A two-dimensional electron and a repulsive charge in a magnetic field, with a flux line: moment bounds

In effective atomic units H = ½(p + A)² + 1/r in the continuum plane, with A_φ = r + 0.5/r and no spin. Enclose E, the lowest level that goes as e^(imφ) with m = −3 and vanishes at the origin.

Bounds are rounded outwards (lower ones down, upper ones up). Gaps and percentages come from the printed numbers.

The radial potential is 3.125/r² + 1/r − 2.5 + ½r². Without the charge, the lowest radial function is g = r^(5/2) exp(−½r²), at 1. Write E = 1 − b. Then b < 0, and g as a trial gives b ≥ −0.602 > −1.

The true radial function ψ is positive, so μⱼ = ∫rʲgψ dr are moments of a positive measure. Testing the equation against rʲg gives (b + j)μⱼ₊₁ = −μⱼ + ½j(j + 5)μⱼ₋₁. From μ₀ = 1,
  μ₁ = −1/b
  μ₂ = (−μ₁ + 3μ₀)/(b + 1) = (1 + 3b)/[b(1 + b)]
  μ₃ = (−μ₂ + 7μ₁)/(b + 2) = (−8 − 10b)/[b(1 + b)(2 + b)]
  μ₄ = (−μ₃ + 12μ₂)/(b + 3) = (32 + 94b + 36b²)/[b(1 + b)(2 + b)(3 + b)]
  μ₅ = (−μ₄ + 18μ₃)/(b + 4) = (−464 − 778b − 216b²)/[b(1 + b)(2 + b)(3 + b)(4 + b)]
  μ₆ = (−μ₅ + 25μ₄)/(b + 5) = (3664 + 10978b + 6166b² + 900b³)/[b(1 + b)(2 + b)(3 + b)(4 + b)(5 + b)]

So every Hankel determinant of the moments is positive. Each is cleared of positive factors here, and solved within the interval left so far.
  μ₀μ₂ − μ₁²: −1 + 3b² > 0, so b ≤ −0.57735.
  μ₁μ₃ − μ₂²: 6 + 5b − 14b² − 9b³ > 0, so b ≥ −0.59207.
  3×3, from μ₀ to μ₄: −20 + 16b + 201b² + 90b³ − 360b⁴ − 350b⁵ − 81b⁶ > 0, so b ≤ −0.58703.
  3×3, from μ₁ to μ₅: 1184 + 4500b + 4036b² − 6405b³ − 16821b⁴ − 13501b⁵ − 4529b⁶ − 540b⁷ > 0, so b ≥ −0.58735.
  4×4, from μ₀ to μ₆: 60160 + 415712b + 687104b² − 1053572b³ − 4370820b⁴ − 3563339b⁵ + 2963248b⁶ + 7903285b⁷ + 6743502b⁸ + 3076191b⁹ + 797088b¹⁰ + 110307b¹¹ + 6318b¹² > 0, so b ≤ −0.58722.

To illustrate, take b a little off the final result. At b = −0.6, μ₁ to μ₃ are 1.66667, 3.33333 and 5.95238, and the matrix from μ₁ has pivots 1.67 and −0.71. At b = −0.58, μ₁ to μ₄ are 1.72414, 3.03777, 6.36000 and 12.4352, and the matrix from μ₀ has pivots 1.00, 0.0651 and −16. So both are excluded.

Exact root isolation continues this, with abs(b) taken at the last upper bound:
last moment | degree in b | b ≥ | b ≤ | gap/abs(b) | seconds
μ₂ | 2 | −0.602 | −0.577 | 0.043 | <0.001
μ₃ | 3 | −0.593 | −0.577 | 0.027 | 0.001
μ₄ | 6 | −0.5921 | −0.5870 | 0.0087 | 0.002
μ₅ | 7 | −0.58735 | −0.58703 | 5.4e-4 | 0.003
μ₆ | 12 | −0.58735 | −0.58722 | 2.2e-4 | 0.006
μ₇ | 14 | −0.587232 | −0.587221 | 1.9e-5 | 0.008
μ₈ | 20 | −0.5872318 | −0.5872275 | 7.3e-6 | 0.02
μ₉ | 22 | −0.58722796 | −0.58722750 | 7.8e-7 | 0.02
So 1.58722750 ≤ E ≤ 1.58722796. First-order theory gives b ≈ −Γ(3)/Γ(7/2) ≈ −0.6018, which overstates the repulsion by 2.5%.